Diffusion coefficient of a lattice gas whose particles have two internal states

Each site of an infinite chain is empty (0) or holds one particle, in state X or Y. Strings of adjacent sites change at these rates:
X0 ⇌ 0X: 2 both ways
XY ⇌ YX: 1 both ways
X ⇌ Y: 2 forward, 2/3 back
XX ⇌ YY: 1 forward, 1/9 back
In equilibrium the sites are independent, and 0, X, Y have probabilities 1/5, 1/5, 3/5. Particles are conserved, so there is no gap: if nothing else is conserved, hydrodynamics predicts that a wave of small wave number k relaxes at the rate Dk². Bound the Green–Kubo coefficient D.

Bounds are rounded outwards (lower ones down, upper ones up). Percentages come from the printed bounds, and the one after “at least” is rounded down.

The density is 4/5, and the particle number's variance per site is χ = 4/25. By the Varadhan–Spohn formula, Dχ is the infimum of ΣPc(d + δG)². The sum is over the forward moves, of probability P, rate c and particle displacement d, and δG is the change in any weighted count G of local patterns. G = 0 gives Dχ ≤ (1/25)(2) = 2/25, so D ≤ 1/2.

Upper bounds. Let N count a pattern, with * for any site. Scaling one count optimally removes b²/A, where b = ΣPc·d·δG and A = ΣPc·δG². For G = N(XY) − N(YX), the flux Pc splits by (d, δG), apart from (0, 0), as (0, −2): 3/625, (0, −1): 68/625, (0, 1): 44/625, (1, 0): 8/625, (1, 1): 24/625, (1, 2): 18/625. The distinct gains from a pattern of up to 3 sites that contains no 0, alone or less its mirror image:
G | b | A | D ≤
N(XY) | 6/125 | 217/625 | 0.4586
N(XXY) | 6/625 | 0.1556 | 0.4963
N(XYY) | 18/625 | 0.2309 | 0.4776
N(XY) − N(YX) | 12/125 | 44/125 | 0.3364
N(XXY) − N(YXX) | 12/625 | 12/125 | 0.4760
N(XYY) − N(YYX) | 36/625 | 844/3125 | 0.4233
Together, N(XY) − N(YX) and N(X*Y) − N(Y*X) have A = [[220,−40], [−40,192]]/625 and b = (12/125, 0). The weights −A⁻¹b = (−36/127, −15/254) remove b·A⁻¹b, and give D ≤ 0.3300.

Lower bounds. Take other reversible rates a, of either sign, on the same moves, such that forward minus backward rates in a window equal h(window less its last site) − h(window less its first). Then ΣPa·δG = 0 for every G, and Cauchy–Schwarz gives Dχ ≥ (ΣPad)²/Σ(Pa²/c).
With each rule padded to 2 sites (an odd extra site goes on the right), take a = 6 for X0→0X, 5 for XY→YX, 3 for XX→YX, 1 for XY→YY, −3 for XX→YY, and otherwise 0. Then h = 6[X], where brackets test a pattern. So Dχ ≥ (6/25)²/(108/25), and D ≥ 1/12.
With each rule padded to 3 sites (an odd extra site goes on the right), take a = 174 for X00→0X0, 174 for X0X→0XX, 174 for X0Y→0XY, 36 for XY0→YX0, 18 for XYX→YXX, 18 for XYY→YXY, 117 for 0XX→0YX, 114 for 0XY→0YY, −72 for XX0→XY0, −9 for XXX→XYX, −12 for XXY→XYY, −99 for YX0→YY0, −3 for YXY→YYY, −45 for XX0→YY0, 9 for XXX→YYX, 9 for XXY→YYY, and otherwise 0. Then h = 174[X*] − 117[XX] − 114[XY] + 39[YX] + 38[YY]. So Dχ ≥ (174/25)²/(1038), and D ≥ 0.2916.

Optimizing over all patterns, or all such rates, within a window:
sites | independent choices of a | D ≥ | D ≤ | seconds
2 | 2 | 0.08333 | 0.3364 | <0.01
3 | 6 | 0.2918 | 0.3294 | 0.01
4 | 19 | 0.3146 | 0.32897 | 0.2
5 | 55 | 0.3271 | 0.32895 | 1
6 | 168 | 0.32822 | – | 1

So 0.32822 ≤ D ≤ 0.32895, a width of 0.22% of the upper bound. The uncorrelated estimate G = 0 is too high by at least 51%. With the same rates at other densities (a on 5 sites, G on 4):
density | bound from G = 0 | D ≥ | D ≤
4/13 | 0.5000 | 0.4261 | 0.4279
4/7 | 0.5000 | 0.3705 | 0.3727
12/13 | 0.5000 | 0.3053 | 0.3070
36/37 | 0.5000 | 0.2967 | 0.2983